Two qubits with XY exchange, and two modes with anisotropic and longitudinal coupling

With Pauli matrices X, Y, Z and untruncated oscillators a and b, in units of a's quantum,
H = 0.5(Z₁ + Z₂) + 0.5(X₁X₂ + Y₁Y₂) + a†a + 1.5b†b + [(0.4(X₁ − X₂) + 0.2i(Y₁ − Y₂))a† + h.c.] + 0.4(Z₁ + Z₂)(b + b†).
Bound the ground energy E from below, by sums of squares and by constraints on the ground state's moments.

Bounds are rounded outwards (lower ones down, upper ones up). Gaps and percentages come from the printed numbers, unless stated otherwise.

H is real and commutes with Z₁Z₂(−1)^(a†a) and the relabelling (2 → 1, 1 → 2, a → −a). A Ritz state with up to 8 quanta gives E ≤ −1.866755, which is S ≈ 0.867 below the uncoupled level at −1.000. Dropping the squares A†A with A = 0.4(X₁ − X₂) + 0.2i(Y₁ − Y₂) + a and 1.5A†A with A = (4/15)(Z₁ + Z₂) + b leaves −46/75 + 0.66(Z₁ + Z₂) + 0.82X₁X₂ + 0.58Y₁Y₂ − (16/75)Z₁Z₂, so E ≥ −2.1684, a gap of 0.35 S.

Any other squares A†A may be dropped too, if what remains acts on the qubits alone. Letting A combine a, a†, b, b† and qubit operators of the same symmetry gives −1.9455, closing 74% of that gap. Further terms in A, the best pair first, with the runners-up in brackets:
X₁X₂a and X₁X₂a†: −1.9328, 78% closed (in their place, the pair with Z₁Z₂a would reach about −1.9361 and that with Y₁Y₂a −1.9387).
(X₁a − X₂a) and (X₁a† − X₂a†): −1.9069, 87% closed (in their place, the pair with (i(Y₁Z₂a − Z₁Y₂a)) would reach about −1.9222 and that with Y₁Y₂a −1.9321).
Y₁Y₂b and Y₁Y₂b†: −1.8946, 91% closed (in their place, the pair with X₁X₂b would reach about −1.8998 and that with (i(Y₁Z₂a − Z₁Y₂a)) −1.9014).
(i(Y₁b − Y₂b)) and (i(Y₁b† − Y₂b†)): −1.8775, 96% closed (in their place, the pair with (X₁Z₂b − Z₁X₂b) would reach about −1.8775 and that with Z₁Z₂b −1.8926).
X₁X₂b and X₁X₂b†: −1.8762, 97% closed (in their place, the pair with Z₁Z₂b would reach about −1.8762 and that with (i(Y₁Z₂a − Z₁Y₂a)) −1.8767).

Pruned and rounded, such a certificate is H = R + Σ Qᵢⱼvᵢ†vⱼ, with Q positive semidefinite and given by its lower triangle:
v = (X₁ − X₂, i(Y₁ − Y₂), X₁Z₂ − Z₁X₂, i(Y₁Z₂ − Z₁Y₂), a, a†, X₁X₂a, X₁X₂a†),
Q = [0.217; −0.089, 0.1; 0.089, −0.052, 0.1; −0.06, 0.036, −0.036, 0.021; 0.149, 0.018, 0.001, −0.02, 0.402; 0.051, −0.082, −0.001, −0.02, 0, 0.098; −0.149, 0.001, 0.018, 0.02, −0.053, 0, 0.402; −0.051, −0.001, −0.082, 0.02, 0, 0.053, 0, 0.098].
v = (Z₁ + Z₂, b),
Q = [0.108; 0.4, 1.5].
Expanding reproduces H's terms with oscillators, here up to adjoints and relabelling:
X₁a: 0.149 + 0.051 + 0.149 + 0.051 = 0.4
iY₁a: −0.018 − 0.082 − 0.018 − 0.082 = −0.2
Z₁b: 0.4
a†a: 0.402 + 0.098 + 0.402 + 0.098 = 1
b†b: 1.5
X₁Z₂a: 0.001 − 0.001 + 0.001 − 0.001 = 0
iY₁Z₂a: 0.02 − 0.02 + 0.02 − 0.02 = 0
X₁X₂a†a: −2·0.053 + 2·0.053 = 0
What remains is R = −1.288 + 0.662X₁X₂ + 0.66Y₁Y₂ − 0.664Z₁Z₂, whose lowest eigenvalue gives E ≥ −1.954. This short version closes 71% of the first gap.

Allowing every A that is linear in the oscillators is the same as minimizing ⟨H⟩ over moments of degree 2 with all ⟨A†A⟩ ≥ 0, and gives −1.8678. An eigenstate also has ⟨[H, O]⟩ = 0, which that optimum violates. Of the most violated cases, these four gain most, with shares from unrounded bounds:
[H, Z₁Z₂b] = −0.4(Z₁ + Z₂) − 1.5Z₁Z₂b + 0.4(X₁Z₂ab − X₁Z₂a†b − Z₁X₂ab + Z₁X₂a†b) − 0.8i(Y₁Z₂ab + Y₁Z₂a†b − Z₁Y₂ab − Z₁Y₂a†b) has the mean −0.0099. Imposed alone, it closes 2.8% of what is left.
[H, Z₁b] = −0.4 − 0.4Z₁Z₂ − 1.5Z₁b + i(X₁Y₂b − Y₁X₂b) + 0.4(X₁ab − X₁a†b) − 0.8i(Y₁ab + Y₁a†b) has the mean 0.0059. Imposed alone, it closes 2.1% of what is left.
[H, X₁X₂b] = 0.4i(X₁Y₂ + Y₁X₂) − 1.5X₁X₂b + i(X₁Y₂b + Y₁X₂b) + 0.4(X₁Z₂ab − X₁Z₂a†b − Z₁X₂ab + Z₁X₂a†b) + 0.8i(X₁Y₂b² + X₁Y₂b†b + Y₁X₂b² + Y₁X₂b†b) has the mean −0.0049. Imposed alone, it closes under 1% of what is left.
[H, Y₁Y₂b] = −0.4i(X₁Y₂ + Y₁X₂) − i(X₁Y₂b + Y₁X₂b) − 1.5Y₁Y₂b − 0.8i(Y₁Z₂ab + Y₁Z₂a†b − Z₁Y₂ab − Z₁Y₂a†b + X₁Y₂b² + X₁Y₂b†b + Y₁X₂b² + Y₁X₂b†b) has the mean −0.0050. Imposed alone, it closes under 1% of what is left.
A ground state has ⟨O†[H, O]⟩ ≥ 0 as well, since O cannot lower its energy. The cases that limit the fourth moments are
O = a²: ⟨0.8(X₁a†²a − X₂a†²a) + 0.4i(Y₁a†²a − Y₂a†²a) + 2a†²a²⟩ ≤ 0.
O = ab: ⟨0.4(Z₁a†b†a + Z₂a†b†a + X₁a†b†b − X₂a†b†b) + 0.2i(Y₁a†b†b − Y₂a†b†b) + 2.5a†b†ab⟩ ≤ 0.
O = b²: ⟨0.8(Z₁b†²b + Z₂b†²b) + 3b†²b²⟩ ≤ 0.

In the table O runs over the products whose commutator fits the degree, and ⟨Oᵢ†[H, Oⱼ]⟩ is a positive matrix. A row keeps the bound from a subset of its constraints if that came out higher.
constraints | moments | lower bound | gap/S | time
degree 2: squares | 44 | −1.8678 | 0.0012 | 10 ms
and [H, O] | 44 | −1.86767 | 0.0011 | 10 ms
and O†[H, O] | 44 | −1.86767 | 0.0011 | 30 ms
degree 4: squares alone | 189 | −1.8678 | 0.0012 | 0.1 s
and O†[H, O] for O = a², ab, b² | 189 | −1.866796 | 4.7e-5 | 90 ms
and [H, O] | 189 | −1.866780 | 2.9e-5 | 0.1 s
and O†[H, O] | 189 | −1.866780* | 2.9e-5 | 0.5 s
*Proved, but the solver was too inaccurate to tell whether these constraints give more.
Squares of degree 4 alone gain nothing, as their quartic terms cannot cancel. The solver's residuals are bounded with the ground state's ‖aᵏψ‖ ≤ 1.2ᵏ and ‖bᵏψ‖ ≤ (8/15)ᵏ, which follow from taking those powers for O. Maximizing ⟨H⟩ under the last row's constraints gives E ≤ −1.866724 with no trial state.

With ⟨H⟩ held below the Ritz bound, the sixth row encloses these moments of the equal mixture of ground states:
moment | first row's optimum (uncertified) | proved
⟨Z₁⟩ | −0.740 | [−0.7416, −0.7414]
⟨X₁X₂⟩ | −0.323 | [−0.3214, −0.3212]
⟨Y₁Y₂⟩ | −0.130 | [−0.1291, −0.1288]
⟨X₁a⟩ | −0.423 | [−0.4219, −0.4217]
⟨iY₁a⟩ | 0.266 | [0.2661, 0.2663]
⟨Z₁b⟩ | −0.349 | [−0.3479, −0.3477]
⟨a²⟩ | 0.232 | [0.2308, 0.2311]
⟨a†a⟩ | 0.291 | [0.2888, 0.2891]
⟨b†b⟩ | 0.171 | [0.1702, 0.1703]